Four particles with springs and a Gaussian core in two dimensions: the lowest level of each permutation symmetry

Four particles of equal mass move in the two-dimensional continuum at zero total momentum, with H = Σpᵢ²/2m + Σv(rᵢⱼ) over 6 pairs and v(r) = r² + 2 exp(−(r/0.5)²). Units are ħ = m = 1. Functions of their positions are sorted by Young diagrams, from the symmetric [4] to the antisymmetric [1,1,1,1]. Bound the bottom E of the spectrum for each diagram. Which orderings follow?

Bounds and ranges are rounded outwards (lower ends down, upper ends up). Gaps come from the printed numbers.

Pairs. At zero total momentum H is the sum over pairs of ap² + v with a = 2/4 (Hall–Post), so an even pair is above that operator's lowest even level, and an odd pair above its lowest odd one. These are at least 1.864 and 2.952. On average, even pairs outnumber odd ones by the diagram's content, Σ(column − row).
Stars. H is also half the sum, over each choice of a central particle, of the others moving independently around it in ap² + v with a = 1/3 (Lévy-Leblond). They must fill its levels as if each column of the diagram were one kind of fermion. Let Fₙ be the sum of the lowest n states; labels such as 1p count the levels within a partial wave. A column of length n then contributes [(4 − n)Fₙ + nFₙ₋₁]/2. The lowest states are at or above 1.658 (1s) and 2.471 (1p ×2).
diagram | content | even, odd pairs | pairs: E ≥
[4] | 6 | 6, 0 | 11.18
[3,1] | 2 | 4, 2 | 13.36
[2,2] | 0 | 3, 3 | 14.44
[2,1,1] | −2 | 2, 4 | 15.53
[1,1,1,1] | −6 | 0, 6 | 17.71
Stars beat pairs for none of these; for [1,1,1,1] they give 2 F₃ ≥ 13.20.

Upper bounds come from one determinant for each column, a product that has exactly that symmetry because the columns fill nested sets of oscillator orbitals, the lowest being exp(−r²/2s), filled in the order x, y, xx, xy, …. With Q quanta, their internal kinetic energy is (Q + 3)/2s, and their potential energy is a sum of Talmi integrals Iₖ, the means of v in the densities r²ᵏ exp(−r²/2s). As v is convex in r², any tangent α + λr² lies below it, and that solvable problem bounds E from the same side (envelope theory). The gap to the best lower bound is relative to the trial state's kinetic energy.
diagram | Q | ⟨V⟩ | s | E ≤ | envelope: E ≥ | gap
[4] | 0 | 6I₀ | 0.449 | 11.35 | 9.02 | 5.1%
[3,1] | 1 | 4I₀ + 2I₁ | 0.413 | 13.53 | 11.55 | 3.5%
[2,2] | 2 | (11/4)I₀ + (5/2)I₁ + (3/4)I₂ | 0.393 | 15.87 | 14.24 | 22%
[2,1,1] | 2 | 2I₀ + 4I₁ | 0.391 | 15.66 | 14.24 | 2.0%
[1,1,1,1] | 4 | (25/4)I₁ − (5/2)I₂ + (9/4)I₃ | 0.373 | 20.56 | 19.81 | 8.0%

What follows. The bounds order 9 of the 10 pairs of diagrams, through chains of these steps: [4] is below [3,1]; [3,1] is below [2,2] and [2,1,1]; [2,2] and [2,1,1] are below [1,1,1,1]. The step from [4] to [3,1] costs between 2.01 and 2.35.